Bounds on LiH₅⁶⁺ (centred trigonal bipyramid, R = 1.5 bohr) carried over from other molecules

Two electrons move in the continuum around fixed nuclei: Li and H(2) are the poles of a trigonal bipyramid and H(3), H(4) and H(5) its equator, all at a distance R from H(1) at its centre, where R = 1.5. In atomic units Ĥ = h₁ + h₂ + 1/r₁₂, with h = −∇²/2 − 1/r_H(1) − 3/r_Li − 1/r_H(2) − 1/r_H(3) − 1/r_H(4) − 1/r_H(5). Energies omit the nuclear repulsion, 4·1/1.5 + 3/1.5 + 3·1/2.1213 + 3·3/2.1213 + 3·1/2.5981 + 3/3 ≈ 12.478. The point group is C3v, with H(1) at (0, 0, −0.38), Li at (0, 0, 1.13), H(2) at (0, 0, −1.88) and H(3) at (1.50, 0, −0.38) and the others placed by symmetry. How well do certified results for other charges and sizes bound the energy E of its lowest singlet and triplet, with no new integral?

Bounds are rounded outwards (lower ones down, upper ones up), with L/κ and its weighted sum rounded down and the cost of missing charge up. Percentages come from the printed numbers.

Let another molecule have the certified lower bound L, and fit on some of these centres when enlarged κ times. Scaling gives κT − ΣZ/r + 1/r₁₂ ≥ L/κ with its charges Z, where T is the kinetic energy. Averaging over equivalent placings shares those charges out. From a library of solved molecules of comparable charge and size, a linear program picks some, with weights w that use no more repulsion than Ĥ has (Σw ≤ 1), and leave a share t = 1 − Σwκ ≥ 0 of T. If charges totalling z are missing once w is rounded down, they and tT are bounded like a hydrogenic atom, which costs z²/t for singlets and 5z²/(8t) for triplets. Then E is at least Σ wL/κ less that cost. Each row names a molecule, its charges and the centres that it is put on, and κ is the first two centres' distance here over that in the molecule (rounded up if irrational).

singlets of diatomics | L | κ | Z at H(1) | Z at Li | Z at H(2) | Z at H(3) | L/κ | w
Li₂⁴⁺ (3, 3) on H(1), Li | −11.539 | 1.5/2 = 0.75 | 3 | 3 | 0 | 0 | −15.386 | 0.333
Li₂⁴⁺ (3, 3) on Li, H(3) | −10.670 | 2.12132/3 ≈ 0.70711 | 0 | 3 | 0 | 1 | −15.090 | 0.268
B₂⁸⁺ (5, 5) on Li, H(2) | −29.508 | 3/2 = 1.5 | 0 | 5 | 5 | 0 | −19.672 | 0.097
B₂⁸⁺ (5, 5) on H(3), H(4) | −29.508 | 2.598076/2 ≈ 1.29904 | 0 | 0 | 0 | 10/3 | −22.716 | 0.097
C₂¹⁰⁺ (6, 6) on Li, H(3) | −43.354 | 2.12132/1.5 ≈ 1.41422 | 0 | 6 | 0 | 2 | −30.656 | 0.118
C₂¹⁰⁺ (6, 6) on H(2), H(3) | −43.354 | 2.12132/1.5 ≈ 1.41422 | 0 | 0 | 6 | 2 | −30.656 | 0.085
weighted sum |  | 0.99784902 | 0.999 | 2.996 | 0.995 | 374/375 | −19.5025 | 0.998

With z = 0.001 + 0.004 + 0.005 + 3·1/375 and t = 0.00215098, E ≥ −19.5025 − 0.1507 = −19.6532.

singlets of up to four centres | L | κ | Z at H(1) | Z at Li | Z at H(2) | Z at H(3) | L/κ | w
Li₂H⁵⁺ (3, 1, 3) on Li, H(1), H(3) | −11.782 | 1.5/2 = 0.75 | 1 | 3 | 0 | 1 | −15.710 | 0.186
LiHe₂⁵⁺ (3, 2, 2) on Li, H(1), H(3) | −10.801 | 1.5/2 = 0.75 | 2 | 3 | 0 | 2/3 | −14.402 | 0.035
LiHe₂⁵⁺ (3, 2, 2) on Li, H(3), H(2) | −10.801 | 2.12132/2 ≈ 1.06067 | 0 | 3 | 2 | 2/3 | −10.184 | 0.452
Be₂Li⁹⁺ (4, 3, 4) on Li, H(1), H(3) | −25.028 | 1.5/1.25 = 1.2 | 3 | 4 | 0 | 4/3 | −20.857 | 0.22
Be₃¹⁰⁺ (4, 4, 4) on Li, H(3), H(2) | −27.909 | 2.12132/1.25 ≈ 1.69706 | 0 | 4 | 4 | 4/3 | −16.446 | 0.023
He₃H⁵⁺ (1, 2, 2, 2) on H(1), H(3), H(4), H(5) | −6.476 | 1.5/2.5 = 0.6 | 1 | 0 | 0 | 2 | −10.794 | 0.081
weighted sum |  | 0.99680522 | 0.997 | 2.991 | 0.996 | 299/300 | −13.8705 | 0.997

With z = 0.003 + 0.009 + 0.004 + 3·1/300 and t = 0.00319478, E ≥ −13.8705 − 0.2116 = −14.0821.

singlets of up to six centres | L | κ | Z at H(1) | Z at Li | Z at H(2) | Z at H(3) | L/κ | w
LiHe₂⁵⁺ (3, 2, 2) on Li, H(1), H(3) | −10.801 | 1.5/2 = 0.75 | 2 | 3 | 0 | 2/3 | −14.402 | 0.028
LiHe₂⁵⁺ (3, 2, 2) on Li, H(3), H(2) | −10.801 | 2.12132/2 ≈ 1.06067 | 0 | 3 | 2 | 2/3 | −10.184 | 0.091
HeH₅⁵⁺ (1, 2, 1, 1, 1, 1) on H(1), Li, H(2), H(3), H(4), H(5) | −6.943 | 1.5/2 = 0.75 | 1 | 2 | 1 | 1 | −9.258 | 0.655
BeLiHe⁷⁺ (4, 3, 2) on Li, H(1), H(2) | −19.174 | 1.5/1.5 = 1 | 3 | 4 | 2 | 0 | −19.174 | 0.08
NBe⁹⁺ (7, 4) on Li, H(1) | −58.569 | 1.5/0.6 = 2.5 | 4 | 7 | 0 | 0 | −23.428 | 0.011
NC¹¹⁺ (7, 6) on Li, H(3) | −56.939 | 2.12132/1 ≈ 2.12133 | 0 | 7 | 0 | 2 | −26.842 | 0.132
weighted sum |  | 0.99628653 | 0.995 | 2.988 | 0.997 | 599/600 | −12.7288 | 0.997

With z = 0.005 + 0.012 + 0.003 + 3·1/600 and t = 0.00371347, E ≥ −12.7288 − 0.1684 = −12.8972. From above, the library's best singlet trial function for this shape, that of HeH₅⁵⁺ (1, 2, 1, 1, 1, 1) on H(1), Li, H(2), H(3), H(4), H(5), with κ = 0.75, has T ≤ 2.460, 1/r₁₂ ≤ 0.633 and Σ1/r ≥ 1.583 at H(1), 2.598 at Li, 0.698 at H(2) and 0.851 at H(3)/H(4)/H(5), so E ≤ 2.460/0.75² + (0.633 − 1.583 − 3·2.598 − 0.698 − 3·0.851)/0.75 ≤ −11.620.

triplets of diatomics | L | κ | Z at H(1) | Z at Li | Z at H(2) | Z at H(3) | L/κ | w
Li₂⁴⁺ (3, 3) on H(1), Li | −11.508 | 1.5/2 = 0.75 | 3 | 3 | 0 | 0 | −15.344 | 0.333
Li₂⁴⁺ (3, 3) on Li, H(3) | −10.670 | 2.12132/3 ≈ 0.70711 | 0 | 3 | 0 | 1 | −15.090 | 0.097
Li₂⁴⁺ (3, 3) on H(2), H(3) | −10.670 | 2.12132/3 ≈ 0.70711 | 0 | 0 | 3 | 1 | −15.090 | 0.171
B₂⁸⁺ (5, 5) on Li, H(2) | −29.508 | 3/2 = 1.5 | 0 | 5 | 5 | 0 | −19.672 | 0.097
B₂⁸⁺ (5, 5) on H(3), H(4) | −29.508 | 2.598076/2 ≈ 1.29904 | 0 | 0 | 0 | 10/3 | −22.716 | 0.097
C₂¹⁰⁺ (6, 6) on Li, H(3) | −43.352 | 2.12132/1.5 ≈ 1.41422 | 0 | 6 | 0 | 2 | −30.655 | 0.203
weighted sum |  | 0.99784902 | 0.999 | 2.993 | 0.998 | 374/375 | −19.4883 | 0.998

With z = 0.001 + 0.007 + 0.002 + 3·1/375 and t = 0.00215098, E ≥ −19.4883 − 0.0942 = −19.5825.

triplets of up to four centres | L | κ | Z at H(1) | Z at Li | Z at H(2) | Z at H(3) | L/κ | w
LiHe₂⁵⁺ (3, 2, 2) on Li, H(1), H(3) | −10.307 | 1.5/2 = 0.75 | 2 | 3 | 0 | 2/3 | −13.743 | 0.401
LiHe₂⁵⁺ (3, 2, 2) on Li, H(3), H(2) | −10.307 | 2.12132/2 ≈ 1.06067 | 0 | 3 | 2 | 2/3 | −9.718 | 0.239
Be₂Li⁹⁺ (4, 3, 4) on Li, H(1), H(3) | −24.965 | 1.5/1.25 = 1.2 | 3 | 4 | 0 | 4/3 | −20.805 | 0.018
Be₃¹⁰⁺ (4, 4, 4) on Li, H(3), H(2) | −27.379 | 2.12132/1.25 ≈ 1.69706 | 0 | 4 | 4 | 4/3 | −16.134 | 0.13
NBe⁹⁺ (7, 4) on Li, H(3) | −40.643 | 2.12132/1.25 ≈ 1.69706 | 0 | 7 | 0 | 4/3 | −23.950 | 0.068
He₃H⁵⁺ (1, 2, 2, 2) on H(1), H(3), H(4), H(5) | −6.463 | 1.5/2.5 = 0.6 | 1 | 0 | 0 | 2 | −10.772 | 0.141
weighted sum |  | 0.99646801 | 0.997 | 2.988 | 0.998 | 299/300 | −13.4530 | 0.997

With z = 0.003 + 0.012 + 0.002 + 3·1/300 and t = 0.00353199, E ≥ −13.4530 − 0.1290 = −13.5820.

triplets of up to six centres | L | κ | Z at H(1) | Z at Li | Z at H(2) | Z at H(3) | L/κ | w
HeH₅⁵⁺ (1, 2, 1, 1, 1, 1) on H(1), Li, H(2), H(3), H(4), H(5) | −6.718 | 1.5/2 = 0.75 | 1 | 2 | 1 | 1 | −8.958 | 1
weighted sum |  | 0.75 | 1 | 2 | 1 | 1 | −8.9580 | 1

With z = 1 and t = 0.25, E ≥ −8.9580 − 2.5000 = −11.4580. From above, the library's best triplet trial function for this shape, that of HeH₅⁵⁺ (1, 2, 1, 1, 1, 1) on H(1), Li, H(2), H(3), H(4), H(5), with κ = 0.75, has T ≤ 2.845, 1/r₁₂ ≤ 0.430 and Σ1/r ≥ 1.648 at H(1), 2.453 at Li, 0.830 at H(2) and 0.868 at H(3)/H(4)/H(5), so E ≤ 2.845/0.75² + (0.430 − 1.648 − 3·2.453 − 0.830 − 3·0.868)/0.75 ≤ −10.956.

Solving this system directly shows the losses. In brackets is each bound's distance from the direct upper bound, relative to the ionization energy (the ion's ground energy, from a separate trial function, less this level's upper bound: −6.950 + 12.245 = 5.295 for ¹A₁, −6.950 + 11.069 = 4.119 for ³A₁):

spin | direct enclosure | direct, without electron repulsion | carried lower bounds | carried upper bound
singlet | [−12.246025, −12.245755] | −13.902 (31%) | −19.6532 (140%), −14.0821 (35%), −12.8972 (12%) | −11.620 (12%)
triplet | [−11.070803, −11.069986] | −11.687 (15%) | −19.5825 (207%), −13.5820 (61%), −11.4580 (9.4%) | −10.956 (2.8%)

The carried bounds alone put the triplet at least 0.1620 above the singlet.